Thermal magnetization of the spin-½ transverse-field Ising ferromagnet on the dual bow-tie lattice at T = 4

The infinite dual bow-tie lattice has sites A, B and C in each cell (x,y). The bonds are A–B, A–B(1,0), A–C(0,−1), B–C, B–C(−1,0) and their translates, where a bare letter means cell 0. Each site has Pauli matrices X, Y, Z, and H is the sum of −XᵢXⱼ over bonds and −Zᵢ over sites. Bound ⟨Z₁⟩, where spin 1 is on A, in any equilibrium state at temperature T = 4 that has all of H's symmetries.

Bounds are rounded outwards (lower ones down, upper ones up), unless marked "about". Gaps come from the printed numbers.

In equilibrium no local operator a can lower the free energy, which gives the energy–entropy balance ⟨a†[H,a]⟩/T ≥ ⟨a†a⟩ ln(⟨a†a⟩/⟨aa†⟩). The right side is convex, and so at least its tangent (1 + t)⟨a†a⟩ − c⟨aa†⟩ whenever c ≥ eᵗ.

Number the nearby sites 2 = B, 3 = B(1,0), 4 = C(0,−1), 5 = A(−1,0), 6 = C, 7 = C(−1,0). Then [H, X₁] = −2iY₁ and [H, Z₁] = 2iY₁X₂ + 2iY₁X₃ + 2iY₁X₄, and so on. Symmetry, with complex conjugation, reduces the averages needed below to m₁ = ⟨Z₁⟩, m₂ = ⟨X₁X₂⟩ and m₃ = ⟨X₁X₄⟩. Each inequality is scaled to whole numbers.

For a lower bound:
a = X₁ has ⟨a†a⟩ = 1, ⟨aa†⟩ = 1 and ⟨a†[H,a]⟩ = 2m₁, and with t = 0, c = 1 gives m₁ ≥ 0.
So m₁ ≥ 0.

For an upper bound:
a = X₁ − iY₁ has ⟨a†a⟩ = 2 + 2m₁, ⟨aa†⟩ = 2 − 2m₁ and ⟨a†[H,a]⟩ = 4 + 4m₁ + 4m₂ + 2m₃, and with t = 1, c = 11/4 gives 5 − 17m₁ + 2m₂ + m₃ ≥ 0.
As no m exceeds 1 in size, m₁ ≤ 8/17, about 0.471.

Imposing this for every a on k connected sites, at 12 equally spaced t up to ±1.1, with stationarity and positive density matrices on k + 1 sites, is a semidefinite program. Gaps are relative to the last interval's midpoint, 0.233.
k | shapes of k sites | unknown averages | m₁ ≥ | m₁ ≤ | gap | time
1 | 2 | 8 | 0.108 | 0.400 | 125% | 0.1 s
2 | 2 | 50 | 0.159 | 0.310 | 65% | 0.3 s
3 | 5 | 340 | 0.184 | 0.281 | 42% | 10 s

At k = 3, the range is [−0.908, 0.908] without the balance inequalities, [0.183, 0.501] with only the negative t, [0.151, 0.282] with only the positive t, and [0.178, 0.283] with four t up to ±0.9. Leaving out stationarity gives [0.170, 0.294]. At other temperatures, with the t spaced to suit, it is [0.058, 0.066] at T = 16, [0.109, 0.137] at T = 8, [0.257, 0.512] at T = 2 and [0.283, 0.757] at T = 1.